A Delsarte–Yudin test of 2 mutually unbiased bases in dimension 7 as a ground state of 1/(r² + 1)² on ℂP⁶

N = 14 pure states of a system with 7 levels act as classical particles. Unit vectors x and y have the distance r = √(1 − |⟨x,y⟩|²). The energy E sums 1/(r² + 1)² over all 91 pairs, and E₀ is its minimum. The candidate is 2 of the 8 mutually unbiased bases that are known to exist here.

Bounds are rounded outwards (lower ones down, upper ones up) after allowing for numerical error, which can move even a round value. Unlike other decimals, differences from a bound (also as percentages) use its printed value.

A vector is orthogonal to the 6 others of its basis, and has squared overlap 1/7 with the 7 in other bases.

With t = |⟨x,y⟩|², a pair has f(t) = 1/(2 − t)². The zonal polynomials of ℂP⁶ are P₁ = (7t − 1)/6, P₂ = (36t² − 16t + 1)/21, P₃ = (165t³ − 135t² + 27t − 1)/56, … Decimals are calculated from unrounded values, and then rounded.
t | partners n | f | P₁ | P₂ | P₃
0 | 6 | 1/4 | −1/6 | 1/21 | −1/56
1/7 | 7 | 49/169 | 0 | −9/343 | 25/2401
So E/N = ½ Σ n f = 1193/676. The candidate's structure factors S_k = 1 + Σ n P_k are S₁ = 0, S₂ = 54/49, S₃ = 1325/1372, so it's a 1-design. Any configuration's S_k are sums of squares, and for h = Σ c_k P_k,
2E/N = 14c₀ − h(1) + Σ n (f − h) + Σ_(k≥1) c_k S_k.
A bound needs h ≤ f and c₁, c₂, … ≥ 0.

Interpolating f at its own 0, 1/7, 1/7 gives Newton coefficients 1/4, 189/676, 2009/8788, and h = 10315/35152 + (1969/6591) P₁ + (14063/105456) P₂. It proves E₀/N ≥ 1.69131, and misses the candidate by (c₂S₂)/2 ≈ 0.0735.

With S₁ = 0 the 13 partners have the mean t = 1/13, so Jensen's inequality suggests a tangent there. At t = 1/13, f = 169/625 and f′ = 4394/15625, so the tangent is h = 31603/109375 + (26364/109375) P₁. The slack f − h = (169/15625)(t − 1/13)²(77 − 26t)/(2 − t)² is nonnegative on [0, 1). Hence E₀/N ≥ (14c₀ − h(1))/2 = (14 × 31603/109375 − 8281/15625)/2, and
1.75760 ≤ E₀/N ≤ 1.76480.

These bounds differ by 0.00720, which is 4.8% of the 0.149 saved over random positions. Of the slack, 51.4% comes from t = 0 and 48.6% from t = 1/7. The candidate is not a ground state: numerical descent reaches a verified E/N ≤ 1.75761, which is below the candidate's E/N by 0.00718, or over 99% of the gap. So 1.75760 ≤ E₀/N ≤ 1.75761.